Building a superpotential for the hyperbolic screened Coulomb potential, one function at a time

In the continuum in three dimensions, H = −½∇² + V(r) in atomic units, with V(r) = −0.05/sinh(0.05r). Bound the lowest level E with ℓ = 0 and with ℓ = 1 by factorizing H. Errors are relative to the binding energy.

Bounds are rounded outwards (lower ones down, upper ones up); bounds on L may have an extra margin. Errors come from the printed numbers, unless stated otherwise; those marked "under" are worst cases, rounded up.

For ℓ = 0 and any φ(r), let A = d/dr − 1/r + φ. On reduced radial functions H = ½A†A + L, where L = V + ½(φ′ + 2φ/r − φ²), so E ≥ inf L (Barta), as A†A ≥ 0. If the solution of Au = 0 has a finite norm and energy, it gives the upper bound ⟨L⟩. Maximizing inf L is a convex problem. Of 27 candidate terms, each step adds the one that does best and can be rounded and proved in interval arithmetic, with near ties going to the shorter formula. A few of the others, picked by rank, are compared with it, using unrounded and uncertified optima. The tables give each step's bounds, L at a few radii, and the time to round and prove the lower bound. Errors are measured from the middle of the node count's interval.

1. Alone, a constant leaves an error of 0.13%. Using 1/(5 + r) instead would make it 140 times as large, and using e^(−0.2r) instead would make it 160 times as large. With φ = 1, L = 1/r − 0.5 − 0.05/sinh(0.05r) ≥ −0.50001, tightest at r = 0 and ∞. Here u = r exp(−r).
2. Adding 1/(5 + r) removes 55% of the error. That gain would be 97% as large with e^(−0.2r), 29% with 1/r and under 1% with r e^(−r). With φ = 0.9996 + 0.005/(5 + r), L = 0.9996/r − 0.49960008 − 0.05/sinh(0.05r) + 0.005/(r(5 + r)) − 0.004998/(5 + r) − 0.0025125/(5 + r)² ≥ −0.49966, tightest at r ≈ 1.0. Here u = r (5 + r)^(−0.005) exp(−0.9996r).
3. Adding r/(25 + r²) removes 91% of the error. That gain would be 98% as large with r e^(−0.04r²), 80% with e^(−0.2r) and under 1% with 1/r. With φ = 0.998 + 0.0101/(5 + r) + 0.0184r/(25 + r²), L = 0.998/r − 0.498002 − 0.05/sinh(0.05r) + 0.0101/(r(5 + r)) − 0.0100798/(5 + r) + 0.0276/(25 + r²) − 0.0183632r/(25 + r²) − 0.005101005/(5 + r)² − 0.00018584r/((5 + r)(25 + r²)) − 0.01856928r²/(25 + r²)² ≥ −0.499403, tightest at r ≈ 0.43 and 1.6.
4. Adding e^(−0.2r) removes 45% of the error. That gain would be 99% as large with r e^(−0.04r²). With φ = 0.99939 + 0.03/(5 + r) + 0.01r/(25 + r²) − 0.005324e^(−0.2r), φ′ = −0.03/(5 + r)² − 0.01(5 + r)(r − 5)/(25 + r²)² + 0.0010648e^(−0.2r) and L ≥ −0.499391, tightest at r ≈ 0.66, 2.0 and ∞.

A validated node count gives −0.499376167 < E < −0.499376165.
step | lower | error | upper | error | L(0.2) | L(0.66) | L(1.3) | L(2.4) | L(5) | time
1 | −0.50001 | 0.13% | −0.49937590 | 0.000053% | −0.49992 | −0.49973 | −0.49946 | −0.49900 | −0.49793 | 20 ms
2 | −0.49966 | 0.057% | −0.49937603 | 0.000027% | −0.49776 | −0.49955 | −0.49961 | −0.49921 | −0.49804 | 40 ms
3 | −0.499403 | 0.0054% | −0.499376147 | 3.8×10⁻⁶% | −0.499380 | −0.499398 | −0.499400 | −0.499374 | −0.498663 | 90 ms
4 | −0.499391 | 0.0030% | −0.4993761622 | under 1×10⁻⁶% | −0.499265 | −0.499390 | −0.499386 | −0.499387 | −0.499032 | 0.1 s

Refitting without one term multiplies the final unrounded error by 250 (a constant), 2.2 (1/(5 + r)), 5.3 (r/(25 + r²)) and 1.8 (e^(−0.2r)). At step 3 the dual optimum (uncertified), the lowest-energy distribution that these terms can't rule out, puts probabilities 0.16 and 0.84 at r ≈ 0.328 and 1.65. Its ⟨r⟩ ≈ 1.44 and ⟨V⟩ ≈ −0.996 compare with the true 1.50 and −1.00.

For ℓ = 1, L = V + ½(φ′ + 4φ/r − φ²).

1. Alone, a constant leaves an error of 1.7%. Using 1/(20 + r) instead would make it 5.4 times as large, and using e^(−0.05r) instead would make it 6.3 times as large. With φ = 0.5, L = 1/r − 0.125 − 0.05/sinh(0.05r) ≥ −0.125, tightest at r = 0 and ∞. Here u = r² exp(−0.5r).
2. Adding 1/(20 + r) removes 74% of the error. That gain would be 98% as large with e^(−0.05r). With φ = 0.4969 + 0.15/(20 + r), L = 0.9938/r − 0.123454805 − 0.05/sinh(0.05r) + 0.3/(r(20 + r)) − 0.074535/(20 + r) − 0.08625/(20 + r)² ≥ −0.12348, tightest at r ≈ 3.9 and ∞. Here u = r² (20 + r)^(−0.15) exp(−0.4969r).
3. Adding r/(400 + r²) removes 96% of the error. That gain would be 99% as large with r e^(−0.0025r²). With φ = 0.48 + 0.404/(20 + r) + 0.66r/(400 + r²), L = 0.96/r − 0.1152 − 0.05/sinh(0.05r) + 0.808/(r(20 + r)) − 0.19392/(20 + r) + 1.65/(400 + r²) − 0.3168r/(400 + r²) − 0.283608/(20 + r)² − 0.26664r/((20 + r)(400 + r²)) − 0.8778r²/(400 + r²)² ≥ −0.122974, tightest at r ≈ 6.0.

A validated node count gives −0.122951110 < E < −0.122951109.
step | lower | error | upper | error | L(1) | L(2.8) | L(4.6) | L(7.2) | L(10) | time
1 | −0.125 | 1.7% | −0.1229417 | 0.0077% | −0.1246 | −0.1238 | −0.1231 | −0.1220 | −0.1210 | 20 ms
2 | −0.12348 | 0.43% | −0.1229481 | 0.0024% | −0.11870 | −0.12324 | −0.12342 | −0.12269 | −0.12161 | 50 ms
3 | −0.122974 | 0.019% | −0.122951033 | 0.000062% | −0.122897 | −0.122967 | −0.122968 | −0.122963 | −0.122802 | 80 ms

At step 3 the dual optimum (uncertified), the lowest-energy distribution that these terms can't rule out, puts probabilities 0.246 and 0.754 at r ≈ 2.01 and 5.83. Its ⟨r⟩ ≈ 4.89 and ⟨V⟩ ≈ −0.250 compare with the true 4.95 and −0.250.

These factorizations alone put the excitation energy between 0.376402 and 0.376440.